The scattering parameter of the potential (e^(−r) + 8e^(−10r))/r in the d wave, bounded by its Born series

In the continuum in three dimensions, H = −∇² + g v(r) (ħ = 1, mass ½), with v(r) = (e^(−r) + 8e^(−10r))/r. At zero energy and ℓ = 2 the radial function R approaches r² − a/r³. How tightly do N Born terms confine a at g = 200 and g = −11, and what changes with ℓ = 3?

Bounds are rounded outwards (lower ones down, upper ones up), as is the limit on the eigenvalues x, but coefficients in formulas go to the nearest. Percentages, except shares of μ, come from the printed numbers.

In the Born series a = m₀g − m₁g² + m₂g³ − …, each order inserts v and the zero-energy Green function min(r, s)²/(5 max(r, s)³) once more. Piecewise Taylor polynomials enclose these nested integrals in 1.1 s:

m₀ = ∫ r⁶ v dr/5 = 24.000192
m₁ ≈ 0.1500486, m₂ ≈ 0.003103234, m₃ ≈ 0.00009632392, m₄ ≈ 3.597857×10⁻⁶, m₅ ≈ 1.483377×10⁻⁷, m₆ ≈ 6.486889×10⁻⁹

These are moments of a positive measure μ on the eigenvalues x of the Birman–Schwinger kernel K = √v (−∇²)⁻¹ √v, and a = ∫ g dμ/(1 + gx). Here Tr K = 9/25 = 0.36 and Tr K³ ≈ 0.00033808, which exceeds each x³, so 0 < x < 1/14.3. For g > −14.3, Jensen's inequality for dμ shows that 24.0002g/(1 + 0.00625198g) is below a for repulsion and above it for attraction. For x dμ it gives a ≤ 24.0002g − 0.150049g²/(1 + 0.0206815g). For (1 − 14.3x)dμ, whose mean is (m₁ − 14.3m₂)/(m₀ − 14.3m₁) ≈ 0.00483527, it gives a ≥ 23.4779g/(1 + 0.00483527g) + 0.522334g/(1 + 10g/143). With m₀m₂ − m₁² ≈ 0.051964, m₀m₃ − m₁m₂ ≈ 0.0018462 and m₁m₃ − m₂² ≈ 4.8232×10⁻⁶, the two-point Gauss rule sharpens the first formula to (24.0002g + 0.702627g²)/(1 + 0.0355279g + 0.0000928191g²). Decimals are shown rounded, while these formulas, the Born sums and the bounds use unrounded ones. The tables use such rules for N moments, fixing nodes at the ends of the range as needed (Radau, Lobatto), and gaps are relative to a as found by direct integration.

At g = 200 the series diverges, its radius being below m₀/m₁ ≈ 159.9:
N | Born sum | lower | upper | gap
1 | 4800 | 320 | 4801 | 145%
2 | −1202 | 2132 | 4400 | 73%
3 | 23620 | 2394 | 3632 | 40%
4 | −130500 | 2784 | 3475 | 22%
5 | 1021000 | 2870 | 3256 | 12%
6 | −8473000 | 2998 | 3210 | 6.9%
7 | 7.456×10⁷ | 3023 | 3140 | 3.8%
Direct integration (uncertified) gives 3089, so the upper bound has 56% of the slack at N = 4.

At g = −11 the sector has no bound state, since 11 < 14.3:
N | Born sum | lower | upper | gap
1 | −264.0 | −1145 | −264 | 305%
2 | −282.2 | −343 | −283.4 | 21%
3 | −286.3 | −297.7 | −287.5 | 3.5%
4 | −287.7 | −290.8 | −288.48 | 0.80%
5 | −288.28 | −289.26 | −288.728 | 0.18%
6 | −288.54 | −288.91 | −288.783 | 0.044%
7 | −288.67 | −288.824 | −288.7960 | 0.0097%
Direct integration (uncertified) gives −288.8000, so the four-term sum misses by 0.38% and the Gauss rule by 0.11%.

With ℓ = 3, R approaches r³ − a/r⁴:
m₀ = ∫ r⁸ v dr/7 = 720.0000576
m₁ ≈ 0.8035799, m₂ ≈ 0.005206712, m₃ ≈ 0.00006307100
Now Tr K = 9/35 ≈ 0.25714 and Tr K³ ≈ 0.000063706, so 0 < x < 1/25. For g > −25, 717.161g/(1 + 0.000962140g) + 2.83927g/(1 + g/25) ≤ a ≤ 720.000g − 0.803580g²/(1 + 0.00647940g). At g = 200 that is 120348 ≤ a ≤ 130000, around the integrated 126568, a gap of 7.6% instead of 40%. The Gauss rule (720.000g + 8.76221g²)/(1 + 0.0132858g + 7.59653×10⁻⁶ g²) gives a ≥ 124838. Numerically, the largest x is 1/35.03 instead of 1/18.47, and its share of μ 0.0081% instead of 0.30%.